Stretching zero-point energy of isopropyl isocyanate

Consider the 7 bonds to hydrogen of isopropyl isocyanate (SMILES CC(C)N=C=O), with the dihedral H–C–N–C near 0°, leaving out all other motion: 1 is C–H (1.105 Å, a = 1.99 Å⁻¹); 2 and 3 are C–H (1.101 Å, a = 1.93 Å⁻¹); 4 and 5 are C–H (1.102 Å, a = 1.93 Å⁻¹); 6 and 7 are C–H (1.101 Å, a = 1.93 Å⁻¹). With Δrᵢ a bond's extension and aᵢ its Morse parameter, let xᵢ = aᵢΔrᵢ ∈ ℝ, pᵢ = −i∂/∂xᵢ and yᵢ = 1 − exp(−xᵢ). Wilson's kinetic matrix and B3LYP/def2-SVP force constants, rounded and without couplings under 0.4%, give symmetric matrices g and f. In cm⁻¹, H = p·gp + y·fy, with

p·gp = 71.8p₁² + 67.5(p₂² + p₃² + p₄² + p₅² + p₆² + p₇²) − 3.3(p₂p₄ + p₂p₆ + p₃p₅ + p₃p₇ + p₄p₆ + p₅p₇),
y·fy = 32000y₁² + 35900(y₂² + y₃²) + 35800(y₄² + y₅² + y₆² + y₇²) + 300(y₂y₄ + y₃y₅).

Bound its lowest eigenvalue E. All claims are about this model, not about experiment.

Bounds, including any figure marked "at least", are rounded outwards (lower ones down, upper ones up); within lower bounds, ε and d·η/2 are rounded up, and the bonds' energies down. The percentages below come from the printed numbers.

Uncoupled, each bond would be a Morse oscillator with energy √(gᵢᵢfᵢᵢ) − gᵢᵢ/4, in all 1497.834 + 2·1539.804 + 2·1537.635 + 2·1537.635 = 10727.982. Since |2gᵢⱼpᵢpⱼ| ≤ ε(gᵢᵢpᵢ² + gⱼⱼpⱼ²) for ε = |gᵢⱼ|/√(gᵢᵢgⱼⱼ), and likewise for f, paying for the cross terms leaves the shares (1, 0.95, 0.95, 0.95, 0.95, 0.95, 0.95) of the gᵢᵢ and (1, 0.995, 0.995, 0.995, 0.995, 1, 1) of the fᵢᵢ. So E ≥ 1497.83 + 2·1497.43 + 2·1495.32 + 2·1499.11 = 10481.55, and with one quantum in bond 1 the next level is at least 13369.52.

Completing a square with any vector field F(x) gives p·gp ≥ div F − F·g⁻¹F. Take F = N(y − η) for a matrix N with diagonal d, so that div F = Σdᵢ(1 − yᵢ), and put η = f⁻¹d/2. What remains is a quadratic form, and

E ≥ tr N − d·η/2 whenever f − Nᵀg⁻¹N ⪰ 0.

For N = diag(1515.7, 1521.3, 1521.3, 1519.2, 1519.2, 1515.9, 1515.9) that matrix has the pivots 3.53, 1570, 1570, 1250, 1250, 7.54, 7.54, and E ≥ 10628.5 − 114.25. The choice N = √(gf) makes the matrix vanish. Its trace is half the sum of the harmonic frequencies 3031.6, 3037.5, 3037.5, 3142.2, 3142.2, 3150.1, 3150.1, which before their rounding is at least 10845.594. It has d = (1515.78, 1556.40, 1556.40, 1554.23, 1554.23, 1554.27, 1554.27) and η = (0.0237, 0.0216, 0.0216, 0.0216, 0.0216, 0.0217, 0.0217), whose unrounded values give d·η/2 ≤ 118.885.

From above, take the product of exp(−bᵢ(1 − mᵢ)xᵢ + bᵢyᵢ), with b = (21.11, 23.06, 23.06, 23.03, 23.03, 23.03, 23.03) and means ⟨y⟩ = m = (0.0237, 0.0216, 0.0216, 0.0216, 0.0216, 0.0217, 0.0217). Its energy is 5304.56 (kinetic) + 5304.83 (variances) + 118.87 (m·fm). Ritz's method multiplies it by polynomials in y. Each distance below is to the best opposite bound, 10726.721786 or 10726.721788, relative to the anharmonic correction 118.885.

method | bound | distance | time
N diagonal | ≥ 10514.25 | 179% | 30 ms
N on bonds that meet (19 entries) | ≥ 10726.709 | 0.011% | 30 ms
N full (49 entries) | ≥ 10726.709 | 0.011% | 9 ms
degree 0 (1 function) | ≤ 10728.3 | 1.3% | 40 ms
degree 2 (36 functions) | ≤ 10726.745 | 0.020% | 40 ms
degree 4 (330 functions) | ≤ 10726.721827 | 3.4×10⁻⁵% | 50 ms
degree 6 (1716 functions) | ≤ 10726.721788 | 1.7×10⁻⁶% | 90 ms

Temple's inequality, with the variance 0.002334 at degree 6 and the next level's bound 13369.52, gives E ≥ 10726.721786. That beats the full N. So 10726.721786 ≤ E ≤ 10726.721788 for isopropyl isocyanate, and the uncoupled value is too high by at least 1.2.

Forcing some entries of N to zero, and maximizing its trace again, shows what the 5 kinds of pair with the largest |NᵢⱼNⱼᵢ| are worth; the loss is the fall in the lower bound. Couplings are relative to the geometric mean of the diagonal, and the correlation of the y's is the Ritz state's.

pairs | bonds | in g | in f | correlation | loss
(2,6) (3,7) | C–H, C–H | −0.024 | 0 | −0.012 | 75
(4,6) (5,7) | C–H, C–H | −0.024 | 0 | −0.012 | 75
(2,4) (3,5) | C–H, C–H | −0.024 | 0.004 | −0.014 | 62
(6,7) | C–H, C–H | 0 | 0 | 0.000 | <0.3
(2,3) | C–H, C–H | 0 | 0 | −1×10⁻¹¹ | <0.3

For other masses, recalculate the full N, and the Ritz value at degree 6 with b and m adapted to the new g. A deuteron on bond 1 makes g₁₁ = 38.71 and 10332.177 ≤ E ≤ 10332.189. A deuteron on bond 2 makes g₂₂ = 36.37 and 10320.161 ≤ E ≤ 10320.175. A deuteron on bond 4 makes g₄₄ = 36.37 and 10320.738 ≤ E ≤ 10320.752. A deuteron on bond 6 makes g₆₆ = 36.37 and 10320.787 ≤ E ≤ 10320.801. In this model deuterium therefore prefers bond 2 (C–H), by at least 0.56 cm⁻¹.

Gaps and ratios use the printed bounds unless stated. Intermediate decimals and uncertified values are each rounded from full precision. The final lower bound is from Temple's inequality.